4 bosons with Coulomb and linear forces in 3D

In the 3D continuum (ħ = 1), 4 bosons have H = Σ pᵢ²/2 + Σ (−1/rᵢⱼ + rᵢⱼ/10), with 6 pairs. Bound the lowest energy E at zero total momentum.

Final and intermediate bounds are rounded outwards (lower ones down, upper ones up), with their coefficients rounded in the safe direction. Gaps come from the printed numbers.

1. Hall and Post's identity. At zero total momentum Σ pᵢ² = Σ (pᵢ − pⱼ)²/4, so H is 1/2 of a sum over pairs of h = −∇² − 2/r + r/5.

2. A Coulomb envelope. Positive powers of r are convex in 1/r, so they lie above their tangents, and −∇² − g/r ≥ −g²/(2ℓ + 2)² at angular momentum ℓ.
Touching at r = 0.9, h ≥ −∇² + 0.36 − 2.162/r ≥ 0.36 − 2.162²/4 ≥ −0.8086.
So E ≥ 3(−0.8086) ≥ −2.426.

3. Local energies. If φu > 0 and Q = r(h − ε)(φu)/φ ≥ 0, then h ≥ ε at that angular momentum, by Barta's inequality. The polynomial u is the series solution of Q = 0, cut off and rounded down.
ε = −0.76, φ = exp(−1.3r): Q = −ru″ − (2 − 2.6r)u′ + (0.6 − 0.93r + 0.2r²)u.
Then u = 1 + 0.3r gives Q ≥ 0.03r − 0.079r² + 0.06r³ ≥ 0, as 0.079² ≤ 4·0.03·0.06.
ε = −0.735, φ = exp(−1.5r): Q = −ru″ − (2 − 3r)u′ + (1 − 1.515r + 0.2r²)u.
Then u = 1 + 0.5r + 0.0808r² gives Q ≥ 0.0002r + 0.0081r² − 0.02242r³ + 0.01616r⁴ ≥ 0, as 0.02242² ≤ 4·0.0081·0.01616.
ε = −0.7242, φ = exp(−1.7r): Q = −ru″ − (2 − 3.4r)u′ + (1.4 − 2.1658r + 0.2r²)u.
Then u = 1 + 0.7r + 0.199r² + 0.0263r³ gives Q ≥ 0.0002r + 0.00014r² + 0.01408r³ − 0.01717r⁴ + 0.00526r⁵ ≥ 0, as 0.01717² ≤ 4·0.01408·0.00526.
The first polynomial gives E ≥ 3(−0.76) = −2.28, and the last E ≥ 3(−0.7242) ≥ −2.173.

4. A trial state. With all 4 in exp(−r²/2), the relative motion has the oscillator energy 9/2, half of it kinetic, and Σ⟨1/rᵢⱼ⟩ = 6·√(2/π) ≥ 4.7873 and Σ⟨rᵢⱼ⟩ = 6·2√(2/π) ≤ 9.5747.

5. The upper bound. Stretching that state by t gives ⟨H⟩ ≤ 9/(4t²) − 4.7873/t + 0.95747t. At t = 0.83, E ≤ −1.707.

Result: −2.173 ≤ E ≤ −1.707. Relative to the trial state's kinetic energy, (9/4)/0.83² ≈ 3.27, the gaps are 22.0% (Coulomb envelope), 17.5% (first polynomial) and 14.3% (last polynomial). The pair's numerical solution, which guided each ε, would give −2.165 (uncertified).

Second case. 4 bosons have H = Σ pᵢ²/2 + Σ (−1/rᵢⱼ + rᵢⱼ/4), with 6 pairs.

1. Hall and Post's identity. At zero total momentum Σ pᵢ² = Σ (pᵢ − pⱼ)²/4, so H is 1/2 of a sum over pairs of h = −∇² − 2/r + r/2.

2. A Coulomb envelope.
Touching at r = 0.8, h ≥ −∇² + 0.8 − 2.32/r ≥ 0.8 − 2.32²/4 = −0.5456.
So E ≥ 3(−0.5456) ≥ −1.637.

3. Local energies.
ε = −0.43, φ = exp(−1.5r): Q = −ru″ − (2 − 3r)u′ + (1 − 1.82r + 0.5r²)u.
Then u = 1 + 0.5r gives Q ≥ 0.18r − 0.41r² + 0.25r³ ≥ 0, as 0.41² ≤ 4·0.18·0.25.
ε = −0.377, φ = exp(−1.8r): Q = −ru″ − (2 − 3.6r)u′ + (1.6 − 2.863r + 0.5r²)u.
Then u = 1 + 0.8r + 0.2161r² gives Q ≥ 0.0004r + 0.11128r² − 0.21870r³ + 0.10805r⁴ ≥ 0, as 0.21870² ≤ 4·0.11128·0.10805.
ε = −0.366, φ = exp(−2.1r): Q = −ru″ − (2 − 4.2r)u′ + (2.2 − 4.044r + 0.5r²)u.
Then u = 1 + 1.1r + 0.4993r² + 0.1120r³ gives Q ≥ 0.0002r + 0.00018r² + 0.18843r³ − 0.20328r⁴ + 0.056r⁵ ≥ 0, as 0.20328² ≤ 4·0.18843·0.056.
ε = −0.359, φ = exp(−2.3r): Q = −ru″ − (2 − 4.6r)u′ + (2.6 − 4.931r + 0.5r²)u.
Then u = 1 + 1.3r + 0.7381r² + 0.2332r³ + 0.04174r⁴ gives Q ≥ 0.0004r + 0.00088r² + 0.0001089r³ + 0.095680r⁴ − 0.089220r⁵ + 0.02087r⁶ ≥ 0, as 0.089220² ≤ 4·0.095680·0.02087.
The first polynomial gives E ≥ 3(−0.43) = −1.29, and the last E ≥ 3(−0.359) = −1.077.

4. A trial state. As in the last case.

5. The upper bound. Stretching that state by t gives ⟨H⟩ ≤ 9/(4t²) − 4.7873/t + 2.3937t. At t = 0.74, E ≤ −0.589.

Result: −1.077 ≤ E ≤ −0.589. Relative to the trial state's kinetic energy, (9/4)/0.74² ≈ 4.11, the gaps are 25.5% (Coulomb envelope), 17.1% (first polynomial) and 11.9% (last polynomial). The pair's numerical solution would give −1.058 (uncertified).

Third case. 4 bosons have H = Σ pᵢ²/2 + Σ (−1/rᵢⱼ + rᵢⱼ), with 6 pairs.

1. Hall and Post's identity. At zero total momentum Σ pᵢ² = Σ (pᵢ − pⱼ)²/4, so H is 1/2 of a sum over pairs of h = −∇² − 2/r + 2r.

2. A Coulomb envelope.
Touching at r = 0.7, h ≥ −∇² + 2.8 − 2.98/r ≥ 2.8 − 2.98²/4 = 0.5799.
So E ≥ 3·0.5799 ≥ 1.739.

3. Local energies.
ε = 0.92, φ = exp(−2r): Q = −ru″ − (2 − 4r)u′ + (2 − 4.92r + 2r²)u.
Then u = 1 + r gives Q ≥ 1.08r − 2.92r² + 2r³ ≥ 0, as 2.92² ≤ 4·1.08·2.
ε = 1.05, φ = exp(−2.5r): Q = −ru″ − (2 − 5r)u′ + (3 − 7.3r + 2r²)u.
Then u = 1 + 1.5r + 0.78r² gives Q ≥ 0.02r + 1.19r² − 2.70r³ + 1.56r⁴ ≥ 0, as 2.70² ≤ 4·1.19·1.56.
ε = 1.11, φ = exp(−2.9r): Q = −ru″ − (2 − 5.8r)u′ + (3.8 − 9.52r + 2r²)u.
Then u = 1 + 1.9r + 1.45r² + 0.520r³ gives Q ≥ 0.02r + 0.002r² + 1.02r³ − 2.051r⁴ + 1.04r⁵ ≥ 0, as 2.051² ≤ 4·1.02·1.04.
ε = 1.132, φ = exp(−3.2r): Q = −ru″ − (2 − 6.4r)u′ + (4.4 − 11.372r + 2r²)u.
Then u = 1 + 2.2r + 2.064r² + 1.040r³ + 0.2736r⁴ gives Q ≥ 0.004r + 0.0024r² + 0.000192r³ + 0.50912r⁴ − 1.0314r⁵ + 0.5472r⁶ ≥ 0, as 1.0314² ≤ 4·0.50912·0.5472.
The first polynomial gives E ≥ 3·0.92 = 2.76, and the last E ≥ 3·1.132 = 3.396.

4. A trial state. As in the last case.

5. The upper bound. Stretching that state by t gives ⟨H⟩ ≤ 9/(4t²) − 4.7873/t + 9.5747t. At t = 0.57, E ≤ 3.985.

Result: 3.396 ≤ E ≤ 3.985. Relative to the trial state's kinetic energy, (9/4)/0.57² ≈ 6.93, the gaps are 32.4% (Coulomb envelope), 17.7% (first polynomial) and 8.5% (last polynomial). The pair's numerical solution would give 3.468 (uncertified).